A lower bound from overlapping impurity models for a C₂₂H₁₄ hydrocarbon with three hexagons and two heptagons in the Hubbard model

The molecule is C₂₂H₁₄, with the SMILES C1=CC=C2C(=C3C=CC=C4C=CC=C5C=CC=C2C5=C43)C=C1. Its 22 carbons, numbered in that order, have one π orbital each, and the 26 bonds are 1–2–…–20, 21–22, 1–22, 4–18, 5–21, 6–20, 10–20 and 14–19. The Hamiltonian is H = −t Σ hᵢⱼ + U Σ nᵢ↑nᵢ↓, where hᵢⱼ = Σσ (c†ᵢσ cⱼσ + h.c.) hops along a bond. Here t = 1 and U = 3, so energies are in units of t.

We bound E₀, the lowest energy of this finite lattice model with 22 π electrons, by writing H as small impurity models plus free electrons.

Bounds are rounded outwards (lower ones down, upper ones up). Gaps and their percentages come from the printed numbers.

The Hückel levels are −2.580, −2.092, −2.046, −1.669, −1.458, −1.372, −1.230, −1.171, −0.855, −0.716, 0.095, 0.324, 0.468, 0.659, 1.082, 1.143, 1.330, 1.621, 1.835, 1.940, 2.137 and 2.553, so 22 free electrons close a shell below a gap of 0.229. The best determinant found, with Sᶻ = 1, gives −14.450 and a matrix-product state of bond dimension 320 gives E₀ ≤ −16.876. The difference, 2.426, serves as the correlation energy.

Let P be the spin-summed density matrix of free electrons at a temperature τ. For τ = 0.7, the best of seven tried for single atoms, the chemical potential is 0.003 and the occupations, each rounded from its full value, are 1.95, 1.90 (×2), 1.83, 1.78, 1.75, 1.71, 1.69, 1.55, 1.47, 0.93, 0.77, 0.68, 0.56, 0.35, 0.33, 0.26, 0.18, 0.14, 0.12, 0.09 and 0.05. In P, atom i is tied to just one other orbital, its bath fᵢ ∝ Σ Pᵢⱼcⱼ over j ≠ i. Since 3n↑n↓ = 1.5(n − 1)² + 1.5(n − 1), we take from H, for each atom, the two-orbital piece 1.5(nᵢ − 1)² − vΣσ(c†ᵢσfᵢσ + h.c.) + a(nᵢ − 1) + b(Σσ f†ᵢσfᵢσ − 1), with fᵢ normalized. What remains has no interaction, and the lowest energies of all the parts add up to a lower bound, although the fᵢ overlap. A piece's lowest energy is taken over all electron numbers. Below, fᵢ is row i of 100P, rounded and without its smallest entries, for the first of the equivalent atoms; v, a and b are tuned; and the slack is the piece's mean in the symmetry-averaged trial state less its bound.

atoms | fᵢ ∝ | v | a | b | energy ≥ | slack
1 | 49c₂ + 49c₂₂ − 5c₄ − 5c₅ | 0.57 | −0.05 | −0.03 | −0.6147 | 0.178
2, 22 | 50c₃ + 49c₁ − 6c₂₁ − 5c₅ − 5c₁₈ | 0.56 | −0.04 | −0.02 | −0.5980 | 0.101
3, 21 | 50c₂ + 46c₄ − 6c₂₂ − 5c₁₇ − 5c₂₁ − 4c₆ − 4c₁₉ | 0.54 | −0.05 | −0.03 | −0.5650 | 0.161
4, 5 | 46c₃ + 42c₅ + 42c₁₈ − 7c₂₀ − 5c₁ − 5c₂₂ − 4c₇ − 4c₁₆ − 3c₁₄ | 0.62 | −0.03 | −0.03 | −0.6992 | 0.161
6, 18 | 46c₇ + 43c₂₀ + 42c₅ − 9c₉ − 7c₁₈ − 5c₂₂ − 4c₃ − 3c₁₁ − 3c₁₄ + 2c₁₆ | 0.63 | 0.02 | 0.03 | −0.7164 | 0.114
7, 17 | 50c₈ + 46c₆ − 9c₁₀ − 5c₂₁ − 4c₄ − 3c₁₉ | 0.53 | −0.03 | −0.01 | −0.5486 | 0.110
8, 16 | 50c₇ + 50c₉ − 9c₂₀ − 4c₅ − 4c₁₁ + 2c₁₈ | 0.57 | −0.02 | −0.01 | −0.6146 | 0.079
9, 15 | 50c₈ + 46c₁₀ − 9c₆ − 5c₁₂ − 4c₁₉ | 0.53 | −0.02 | −0.01 | −0.5486 | 0.112
10, 14 | 46c₉ + 45c₁₁ + 42c₂₀ − 9c₇ − 5c₁₃ − 4c₁₄ − 3c₅ − 3c₁₈ | 0.66 | −0.01 | −0.02 | −0.7683 | 0.121
11, 13 | 50c₁₂ + 45c₁₀ − 5c₁₄ − 4c₈ − 4c₁₉ − 3c₆ | 0.59 | −0.03 | −0.05 | −0.6483 | 0.180
12 | 50c₁₁ + 50c₁₃ − 5c₉ − 5c₁₅ − 5c₁₉ − 5c₂₀ | 0.54 | −0.02 | −0.05 | −0.5650 | 0.091
19, 20 | 43c₁₈ + 43c₂₀ + 42c₁₄ − 9c₁₆ − 7c₅ − 5c₁₂ − 4c₃ − 4c₉ − 4c₁₁ − 3c₇ | 0.61 | −0.07 | −0.09 | −0.6822 | 0.134

The 22 pieces add up to at least −13.9581. H's one-body matrix less theirs has eigenvalues e = −1.0096, −0.5531, −0.5508, −0.2359, −0.1441, −0.1266, −0.0174, −0.0094, 0.0237, 0.0252, 0.0254, 0.0275, 0.0283, 0.0302, 0.0850, 0.1113, 0.2280, 0.3465, 0.5227, 0.5612, 0.7166 and 1.1053, and the remainder is Σ e(n − 1) over those orbitals. With 22 electrons Σ e(n − 1) is at least −6.336, so E₀ ≥ −6.336 − 13.9581 = −20.2941. The 22 pieces' slacks add up to 2.815, which is 82% of the 3.4181 between this and the upper bound. The pieces take so much hopping that the gap at the Fermi level shrinks from 0.229 to almost nothing in the remainder.

With P unrounded, τ sets how far the baths reach. A piece can also be a bond with its baths (orthogonalized to it and each other), any one-body terms and tuned shares of U. Each bound is found and verified in about 0.2 s for atoms and 1.4 s for bonds, and gaps are shares of the correlation energy.

τ | neighbours' share of Σ Pᵢⱼ², i ≠ j | E₀ ≥ from 22 atoms | gap | E₀ ≥ from 26 bonds | gap
0.1 | 87% | −21.636 | 196% | −19.969 | 127%
0.2 | 90% | −21.177 | 177% | −19.554 | 110%
0.3 | 92% | −20.848 | 164% | −19.239 | 97%
0.5 | 95% | −20.419 | 146% | −18.764 | 78%
0.7 | 98% | −20.295 | 141% | −18.530 | 68%
1 | 99% | −20.367 | 144% | −18.464 | 65%
2 | 99.9% | −20.709 | 158% | −18.758 | 78%

Without baths, the bounds and gaps are −29.978 (540%) for atoms, −26.494 (396%) for bonds, −22.226 (221%) for triples and −19.622 (113%) for connected sets of four. At best, −18.464 ≤ E₀ ≤ −16.876. At other U, the best of those temperatures give:

U | best determinant | E₀ ≤ | τ | E₀ ≥ from atoms | gap | τ | E₀ ≥ from bonds | gap
2 | −19.230 | −20.477 | 0.5 | −22.924 | 196% | 0.7 | −21.755 | 102%
4 | −11.325 | −14.032 | 1 | −18.001 | 147% | 1 | −15.759 | 64%
8 | −5.901 | −7.924 | 2 | −11.692 | 186% | 2 | −9.338 | 70%